Temple–Kato bounds from the top down for a linear rotor in an axial field

(a) A linear rotor has H = L² + V with V = cos θ + cos²θ, in units of its rotational constant. E₀ < E₁ < … are its levels among functions of θ alone. Starting from a crude lower bound on E₂, enclose E₁ and then E₀.
(b) As in (a), with V = cos θ + 2 cos²θ.

Bounds are rounded outwards (lower ones down, upper ones up), and energy variances are rounded up. Gaps and percentages come from the rounded numbers as printed.

(a) Here ∇²ψ = ψ″ + ψ′ cot θ, with weight sin θ. With c = cos θ ∈ [−1, 1], V = c² + c.

Without V, level n is n(n + 1). Since
  V + 1/4 = c² + c + 1/4 = (c + 1/2)² ≥ 0
min–max gives E₂ ≥ 6 − 1/4 = 23/4.

Write η for a state's mean energy and σ² for its variance. For χ = 1/4 + c − 3c²/8, (H − 3)χ = −3c⁴/8 + 5c³/8 + c²/8 − 3c/4. Averaging over the normalized measure, ⟨cⁿ⁺²⟩/⟨cⁿ⟩ = (n + 1)/(n + 3) and odd moments vanish, so ⟨c²⟩ = 1/3, ⟨c⁴⟩ = 1/5, ⟨c⁶⟩ = 1/7 and ⟨c⁸⟩ = 1/9. Then
  ‖χ‖² = ⟨9c⁴/64 − 3c³/4 + 13c²/16 + c/2 + 1/16⟩ = 9/320 + 13/48 + 1/16 = 347/960
  (χ, (H − 3)χ) = ⟨9c⁶/64 − 39c⁵/64 + 31c⁴/64 + 9c³/16 − 23c²/32 − 3c/16⟩ = 9/448 + 31/320 − 23/96 = −103/840
  ‖(H − 3)χ‖² = ⟨9c⁸/64 − 15c⁷/32 + 19c⁶/64 + 23c⁵/32 − 59c⁴/64 − 3c³/16 + 9c²/16⟩ = 1/64 + 19/448 − 59/320 + 3/16 = 137/2240
so η₁ = 3 + (−103/840)/(347/960) = 6463/2429 and σ₁² = (137/2240)/(347/960) − (824/2429)² < 0.0542. As (H − E₁)(H − 23/4) ≥ 0, E₁ ≥ 6463/2429 − 0.0542/(23/4 − 6463/2429) > 2.64322.

Now E₁ ≥ 13/5 serves in Temple's inequality for the lowest level. For ψ = 1 − 5c/12 − c²/12, Hψ = −c⁴/12 − c³/2 + c²/12 + c/6 + 1/6. With the same moments,
  ‖ψ‖² = ⟨c⁴/144 + 5c³/72 + c²/144 − 5c/6 + 1⟩ = 1/720 + 1/432 + 1 = 271/270
  (ψ, Hψ) = ⟨c⁶/144 + 11c⁵/144 + 17c⁴/144 − 79c³/144 + 7c/72 + 1/6⟩ = 1/1008 + 17/720 + 1/6 = 241/1260
  ‖Hψ‖² = ⟨c⁸/144 + c⁷/12 + 17c⁶/72 − c⁵/9 − 3c⁴/16 − 5c³/36 + c²/18 + c/18 + 1/36⟩ = 1/1296 + 17/504 − 3/80 + 1/54 + 1/36 = 491/11340
so η = (241/1260)/(271/270) = 723/3794 and σ² = (491/11340)/(271/270) − (723/3794)² < 0.00683. Thus E₀ ≥ 723/3794 − 0.00683/(13/5 − 723/3794) > 0.18772.

Since E₀ ≤ 723/3794, also (H − 723/3794)(H − E₁) ≥ 0, and χ gives Kato's E₁ ≤ 6463/2429 + 0.0542/(6463/2429 − 723/3794) < 2.68271.

So 0.18772 ≤ E₀ ≤ 0.19057, a gap of 0.65% of the zero-point energy (0.440). Numerically (uncertified) E₀ ≈ 0.189685. On the same scale the lower bound misses it by 0.45%, and the upper by 0.20%. The interval 2.64322 ≤ E₁ ≤ 2.68271, around the numerical 2.650988, is 1.6% of the numerical spacing.

(b) With c = cos θ ∈ [−1, 1], V = 2c² + c.

Without V, level n is n(n + 1). Since
  V + 1/8 = 2c² + c + 1/8 = 2(c + 1/4)² ≥ 0
min–max gives E₂ ≥ 6 − 1/8 = 47/8.

For χ = 1/4 + c − c²/2, (H − 3)χ = −c⁴ + 3c³/2 − 3c/4 + 1/4. Averaging over the normalized measure, ⟨cⁿ⁺²⟩/⟨cⁿ⟩ = (n + 1)/(n + 3) and odd moments vanish, so ⟨c²⟩ = 1/3, ⟨c⁴⟩ = 1/5, ⟨c⁶⟩ = 1/7 and ⟨c⁸⟩ = 1/9. Then
  ‖χ‖² = ⟨c⁴/4 − c³ + 3c²/4 + c/2 + 1/16⟩ = 1/20 + 1/4 + 1/16 = 29/80
  (χ, (H − 3)χ) = ⟨c⁶/2 − 7c⁵/4 + 5c⁴/4 + 3c³/4 − 7c²/8 + c/16 + 1/16⟩ = 1/14 + 1/4 − 7/24 + 1/16 = 31/336
  ‖(H − 3)χ‖² = ⟨c⁸ − 3c⁷ + 9c⁶/4 + 3c⁵/2 − 11c⁴/4 + 3c³/4 + 9c²/16 − 3c/8 + 1/16⟩ = 1/9 + 9/28 − 11/20 + 3/16 + 1/16 = 167/1260
so η₁ = 3 + (31/336)/(29/80) = 1982/609 and σ₁² = (167/1260)/(29/80) − (155/609)² < 0.301. As (H − E₁)(H − 47/8) ≥ 0, E₁ ≥ 1982/609 − 0.301/(47/8 − 1982/609) > 3.1396.

Now E₁ ≥ 25/8 serves in Temple's inequality for the lowest level. For ψ = 1 − c/4 − c²/4, (H − 1)ψ = −c⁴/2 − 3c³/4 + c²/2 + 3c/4 − 1/2. With the same moments,
  ‖ψ‖² = ⟨c⁴/16 + c³/8 − 7c²/16 − c/2 + 1⟩ = 1/80 − 7/48 + 1 = 13/15
  (ψ, (H − 1)ψ) = ⟨c⁶/8 + 5c⁵/16 − 7c⁴/16 − 17c³/16 + 7c²/16 + 7c/8 − 1/2⟩ = 1/56 − 7/80 + 7/48 − 1/2 = −89/210
  ‖(H − 1)ψ‖² = ⟨c⁸/4 + 3c⁷/4 + c⁶/16 − 3c⁵/2 − 3c⁴/8 + 3c³/2 + c²/16 − 3c/4 + 1/4⟩ = 1/36 + 1/112 − 3/40 + 1/48 + 1/4 = 293/1260
so η = 1 + (−89/210)/(13/15) = 93/182 and σ² = (293/1260)/(13/15) − (89/182)² = 725/24843. Thus E₀ ≥ 93/182 − (725/24843)/(25/8 − 93/182) = 5707/11418 > 0.4998.

Since E₀ ≤ 93/182, also (H − 93/182)(H − E₁) ≥ 0, and χ gives Kato's E₁ ≤ 1982/609 + 0.301/(1982/609 − 93/182) < 3.3643.

So 0.4998 ≤ E₀ ≤ 0.5110, a gap of 1.8% of the zero-point energy (0.630). Numerically (uncertified) E₀ ≈ 0.50469. On the same scale the lower bound misses it by 0.78%, and the upper by 1.0%. The interval 3.1396 ≤ E₁ ≤ 3.3643, around the numerical 3.20410, is 8.3% of the numerical spacing.